The third electron miniband of a nonpolar GaN/AlGaN superlattice with ten layers in 15.8 nm

At zero in-plane momentum, an electron's envelope u(z) has H = −(d/dz) p (d/dz) + V, with p = (38.1/m) meV nm² for a relative mass m. These model layers repeat without end:

layer | material | d (nm) | V (meV) | m
1 | Al0.5Ga0.5N | 0.5 | 850 | 0.26
2 | GaN | 3 | 0 | 0.2
3 | Al0.5Ga0.5N | 0.5 | 850 | 0.26
4 | GaN | 2.5 | 0 | 0.2
5 | Al0.25Ga0.75N | 0.5 | 400 | 0.23
6 | GaN | 2.5 | 0 | 0.2
7 | Al0.25Ga0.75N | 0.8 | 400 | 0.23
8 | GaN | 3 | 0 | 0.2
9 | Al0.25Ga0.75N | 0.5 | 400 | 0.23
10 | GaN | 2 | 0 | 0.2

Enclose miniband 3 for all Bloch vectors, in meV.

All bounds are rounded outwards (lower ones down, upper ones up). Widths, gaps and percentages come from the printed bounds.

A free (Neumann) cut lets u jump, so it can only lower the levels. A hard (Dirichlet) one forces u = 0, and can only raise them. Neither leaves any dependence on the Bloch vector. Cutting all ten interfaces leaves boxes with levels V + p(jπ/d)², from j = 0 if free and j = 1 if hard. Here p ≈ 146.54, 190.5, 146.54, 190.5, 165.65, 190.5, 165.65, 190.5, 165.65, 190.5 and pπ²/d² ≈ 5785, 209, 5785, 301, 6540, 301, 2555, 209, 6540, 470. Rounded outwards, the free levels start 0, 0, 0, 0 and the hard ones 209, 209, 301, 301.

Cutting through the middles of layers 1, 3, 5, 7 and 9 leaves five wells.

between layers | lowest free levels ≥ | lowest hard levels ≤
1 and 3 | 78.0 | 146.8, 589.2
3 and 5 | 73.9, 382.6 | 200.5
5 and 7 | 64.6, 333.7 | 185.9, 746.1
7 and 9 | 53.1, 262.6 | 138.8, 556.4
9 and 1 | 94.3 | 286.6

Sorted, these put miniband 3 in [73.9, 185.9] and miniband 4 above 78.0, which doesn't separate them.

Each level is certified by a count. A layer's solution with end values u and w gives ⟨H − E⟩ = a(u² + w²) − 2buw, where q = √(|E − V|/p), a = pq cot qd and b = pq/sin qd (hyperbolic if E < V). Adding these forms gives an exact Schur complement, a cyclic matrix in which neighbouring interfaces couple by −b (the last by +b if u is antiperiodic). So the levels below E number Σ ⌊qd/π⌋, over layers with E > V, plus that matrix's negative pivots (Wittrick–Williams).

By Floquet theory the bottom of miniband 3 is the third periodic level. At E = 101, with p and q unrounded in the later columns:

layer | E − V | q | qd | a | b
1 | −749 | 2.2608 | 1.130 | 408.42 | 238.86
2 | 101 | 0.7281 | 2.184 | −97.70 | 169.66
3 | −749 | 2.2608 | 1.130 | 408.42 | 238.86
4 | 101 | 0.7281 | 1.820 | −35.35 | 143.14
5 | −299 | 1.3435 | 0.672 | 379.70 | 307.64
6 | 101 | 0.7281 | 1.820 | −35.35 | 143.14
7 | −299 | 1.3435 | 1.075 | 281.26 | 171.99
8 | 101 | 0.7281 | 2.184 | −97.70 | 169.66
9 | −299 | 1.3435 | 0.672 | 379.70 | 307.64
10 | 101 | 0.7281 | 1.456 | 15.96 | 139.62

From the interface before layer 1, the diagonal is 424.38, 310.72, 310.72, 373.07, 344.35, 344.35, 245.91, 183.56, 282.00, 395.66 and the corner entry −139.62. These rounded entries have pivots 424, 176, 147, −13.9, 1816, 292, 176, 15.3, −1600, 5.8, of the same signs as the exact ones, so the count is 0 + 2 = 2 and the bottom is above 101.

The top of miniband 3 is the third antiperiodic level. At E = 110.9:

layer | E − V | q | qd | a | b
1 | −739.1 | 2.2458 | 1.123 | 407.01 | 239.48
2 | 110.9 | 0.7630 | 2.289 | −127.01 | 193.02
3 | −739.1 | 2.2458 | 1.123 | 407.01 | 239.48
4 | 110.9 | 0.7630 | 1.907 | −50.87 | 154.00
5 | −289.1 | 1.3211 | 0.661 | 378.14 | 308.39
6 | 110.9 | 0.7630 | 1.907 | −50.87 | 154.00
7 | −289.1 | 1.3211 | 1.057 | 278.97 | 173.01
8 | 110.9 | 0.7630 | 2.289 | −127.01 | 193.02
9 | −289.1 | 1.3211 | 0.661 | 378.14 | 308.39
10 | 110.9 | 0.7630 | 1.526 | 6.52 | 145.50

From the interface before layer 1, the diagonal is 413.53, 280.00, 280.00, 356.14, 327.27, 327.27, 228.10, 151.96, 251.13, 384.66 and the corner entry 145.50. These rounded entries have pivots 414, 141, 16.4, −3150, 335, 43.2, −321, 245, 99.2, −15.2, of the same signs as the exact ones, so the count is 0 + 3 = 3 and the top is below 110.9.

Bisecting on the same count gives the levels for each choice of cut:

cut at | bottom ≥ | top ≤ | excess over the last row's width | time
every interface | 0 | 301 | 2994% | –
every barrier | 73.9 | 185.9 | 1051% | 0.7 s
middle of layer 1 only | 97.0 | 121.3 | 150% | 0.2 s on average
middle of layer 2 only | 99.7 | 149.7 | 414% | –
middle of layer 3 only | 91.6 | 119.0 | 182% | –
middle of layer 4 only | 92.8 | 115.1 | 129% | –
middle of layer 5 only | 90.8 | 143.8 | 445% | –
middle of layer 6 only | 101.0 | 128.8 | 186% | –
middle of layer 7 only | 100.0 | 111.0 | 13% | –
middle of layer 8 only | 92.7 | 147.6 | 464% | –
middle of layer 9 only | 96.3 | 118.7 | 130% | –
middle of layer 10 only | 99.8 | 110.9 | 14% | –
no cut | 101.08 | 110.81 | – | 0.1 s

The free cut in layer 5 loses about 10 at the bottom. Adding γu² just after it and subtracting γu² just before it changes nothing in the uncut crystal, but makes the bound 99.35 at γ = 74, 101.08 at γ = 150 and 100.42 at γ = 290 meV nm. These γ are chosen from the uncut crystal's edge state, as about half, once and twice its p(du/dz)/u ≈ 147 there.

With no cut, the bottom is also at most 101.09 and the top at least 110.80, so the width lies in [9.71, 9.73]. Miniband 2 ends in [88.63, 88.64], so the gap below lies in [12.44, 12.46]. Miniband 4 starts in [149.93, 149.94], so the gap above lies in [39.12, 39.14].